A separable force with a repulsive part

(a) An s wave u(r), with u(0) = 0, has the energy ∫u′² − g(∫Au)² + h(∫Bu)², where A = e^(−r/2) + e^(−r), B = e^(−4r), g = 4 and h = 24. Enclose its lowest energy E₀.
(b) As in (a), with h = 200.

Bounds are rounded outwards (lower ones down, upper ones up), and the test's values are rounded towards 1. Gaps and percentages come from the rounded numbers as printed.

(a) Dropping both positive terms, E₀ ≥ −g∫A² = −4(1 + 2/3 + 2/3 + 1/2) = −34/3. To keep the kinetic energy, let [·, ·] be the form of the inverse of κ² − d²/dr², so that [e^(−ar), e^(−br)] = 1/((a + b)(a + κ)(b + κ)). By Cauchy–Schwarz, E₀ ≥ −κ² exactly when g([A, A] − [A, B]²/(1/h + [B, B])) ≤ 1.

Without the repulsion, κ = 3 passes, as g[A, A] = 4(4/49 + 1/21 + 1/21 + 1/32) = 979/1176 ≤ 1. So E₀ ≥ −9.

At κ = 8/3, [A, A] = 36/361 + 12/209 + 12/209 + 9/242 = 21993/87362, [A, B] = 1/95 + 9/1100 = 391/20900 and [B, B] = 9/3200. The test gives 4(21993/87362 − (391/20900)²/(427/9600)) ≤ 0.976, so E₀ ≥ −64/9.

At κ = 5/2, [A, A] = 1/9 + 4/63 + 4/63 + 2/49 = 41/147, [A, B] = 4/351 + 4/455 = 248/12285 and [B, B] = 1/338. The test gives 4(41/147 − (248/12285)²/(181/4056)) ≥ 1.079, so E₀ < −25/4.

So −7.12 ≤ E₀ ≤ −6.25, a gap of 13% of the binding energy. Numerically (uncertified) E₀ ≈ −6.890. On the same scale the lower bounds −11.34, −9.00 and −7.12 miss it by 65%, 31% and 3.3%, and the upper by 9.3%.

(b) Dropping both positive terms, E₀ ≥ −g∫A² = −4(1 + 2/3 + 2/3 + 1/2) = −34/3.

Without the repulsion, κ = 3 passes, as g[A, A] = 4(4/49 + 1/21 + 1/21 + 1/32) = 979/1176 ≤ 1. So E₀ ≥ −9.

At κ = 5/2, [A, A] = 1/9 + 4/63 + 4/63 + 2/49 = 41/147, [A, B] = 4/351 + 4/455 = 248/12285 and [B, B] = 1/338. The test gives 4(41/147 − (248/12285)²/(269/33800)) ≤ 0.911, so E₀ ≥ −25/4.

At κ = 7/3, [A, A] = 36/289 + 6/85 + 6/85 + 9/200 = 17961/57800, [A, B] = 4/323 + 9/950 = 353/16150 and [B, B] = 9/2888. The test gives 4(17961/57800 − (353/16150)²/(293/36100)) ≥ 1.0075, so E₀ < −49/9.

So −6.25 ≤ E₀ ≤ −5.44, a gap of 15% of the binding energy. Numerically (uncertified) E₀ ≈ −5.501. On the same scale the lower bounds −11.34, −9.00 and −6.25 miss it by 106%, 64% and 14%, and the upper by 1.1%.